Ground-state bootstrap of a Kerr oscillator with one- and two-photon driving

A bosonic mode a has, with no cut-off on the number of quanta,
  H = a†²a² − 2a†a − 0.5(a† + a) + 3(a†² + a²).
Bound its lowest eigenvalue E₀ on both sides.

Bounds, including derived ones, are rounded outwards (lower ones down, upper ones up). Widths and growth factors come from the printed numbers, and keep two significant digits.

Means are taken in a ground state, averaged over complex conjugation, so they are real. The equation of motion is
  [a, H] = 2a†a² + 6a† − 2a − 0.5
For y(m, n) = ⟨a†ᵐaⁿ⟩, stationarity is the recursion
  2(m − n) y(m + 1, n + 1) − 6n y(m + 1, n − 1) + (m − n)(m + n − 3) y(m, n) + 6m y(m − 1, n + 1) + 0.5n y(m, n − 1) − 0.5m y(m − 1, n) − 3n(n − 1) y(m, n − 2) + 3m(m − 1) y(m − 2, n) = 0
Some of its first cases, as ⟨[O, H]⟩ = 0, are
  O = a: 2⟨a†a²⟩ + 4⟨a⟩ − 0.5 = 0
  O = a²: 4⟨a†a³⟩ − 2⟨a²⟩ + 12⟨a†a⟩ − ⟨a⟩ + 6 = 0
  O = a†a²: 2⟨a†²a³⟩ − 6⟨a³⟩ + 12⟨a†a²⟩ + 0.5⟨a²⟩ − ⟨a†a⟩ + 6⟨a⟩ = 0
  O = a³: 6⟨a†a⁴⟩ + 18⟨a†a²⟩ − 1.5⟨a²⟩ + 18⟨a⟩ = 0
No operator lowers the ground energy, so ⟨O†[H, O]⟩ ≥ 0:
  O = a: −2⟨a†²a²⟩ − 6⟨a²⟩ + 2⟨a†a⟩ + 0.5⟨a⟩ ≥ 0
  O = a†: 2⟨a†²a²⟩ + 6⟨a²⟩ + 2⟨a†a⟩ − 0.5⟨a⟩ − 2 ≥ 0
  O = a†a: −12⟨a²⟩ + 0.5⟨a⟩ ≥ 0
  O = a²: −4⟨a†³a³⟩ − 12⟨a†a³⟩ + 2⟨a†²a²⟩ + ⟨a†a²⟩ − 6⟨a²⟩ ≥ 0
  O = a†²: 4⟨a†³a³⟩ + 12⟨a†a³⟩ + 22⟨a†²a²⟩ − ⟨a†a²⟩ + 30⟨a²⟩ + 16⟨a†a⟩ − 2⟨a⟩ − 4 ≥ 0

For a short certificate, H equals −16.26 + v†Gv, where the positive pivots of G's Gaussian elimination show that it is a sum of squares:
  v = (a², a†a, a†², a, a†, 1), G = [0.65224, −0.113, 0, −0.07291, −0.01331, 3.057; −0.113, 0.3025, 0.113, 0.045945, 0.01993, −1.25; 0, 0.113, 0.04526, 0.01331, 0.007035, −0.2874; −0.07291, 0.045945, 0.01331, 0.013826, 0.0044, −0.4266; −0.01331, 0.01993, 0.007035, 0.0044, 0.002634, −0.1074; 3.057, −1.25, −0.2874, −0.4266, −0.1074, 16.166846], pivots ≈ 0.65, 0.28, 1.3×10⁻⁴, 0.0018, 8.6×10⁻⁴, 0.0039
So E₀ ≥ −16.26.

By themselves, squares O†O with O above degree 2 add nothing, since their leading terms can't cancel. They count in the rows that impose both ⟨O†O⟩ ≥ 0 and ⟨O†[H, O]⟩ ≥ 0. The table has the least and greatest ⟨H⟩ that the constraints allow, for all O up to a degree, from exactly checked semidefinite duals. The width between them is relative to 0.0850, the best upper bound's gain over the best coherent state, whose energy is about −16.0208.

constraints | free moments | lower | upper | width | seconds
squares only | 8 | −16.2465 | none | — | 0.009
both, degree 2 | 7 | −16.2465 | −6.8116 | 110 | 0.02
both, degree 3 | 10 | −16.2235 | −15.8317 | 4.6 | 0.03
both, degree 4 | 13 | −16.105812 | −16.0995 | 0.074 | 0.05
both, degree 5 | 16 | −16.1057617771 | −16.10533 | 0.0051 | 0.1
both, degree 6 | 19 | −16.1057617754 | −16.10542 | 0.0040 | 0.2
both, degree 7 | 22 | −16.1057617754 | −16.1057617753 | 1.2×10⁻⁹ | 0.6

A trial state with 70 oscillator states gives E₀ ≤ −16.1057617753. With constraints left out at degree 5, each bound's distance from the opposite end of the best interval, [−16.1057617754, −16.1057617753], grows by the factor in brackets:

restriction | lower | upper
O above degree 2 only annihilates | −16.1135 (×4.3×10⁶) | −16.0731 (×76)
O above degree 2 has at most one creation operator | −16.10587 (×60000) | −16.10529 (×1.1)
⟨O†[H, O]⟩ ≥ 0 only to degree 4, stationarity kept | −16.1057630 (×680) | −16.10533 (×1.0)
⟨O†O⟩ only to degree 4 | −16.10576206 (×160) | −16.10533 (×1.0)

With ⟨H⟩ at most the trial state's energy, the constraints bound other means, beside uncertified values.

mean of | certified at degree 5 | an optimum with squares only
a†a | [4.07482, 4.07483] | 4.12
a†²a² | [15.98069, 15.98070] | 15.83
a† + a | [0.09119, 0.09120] | 0.11
a†² + a² | [−7.96374, −7.96373] | −7.93

The best coherent state, rounded to a = 2i, gives E₀ ≤ −16.0000. The ratio ⟨a†²a²⟩/⟨a†a⟩² is in [0.9624, 0.9625], so the number distribution is narrower than Poisson's.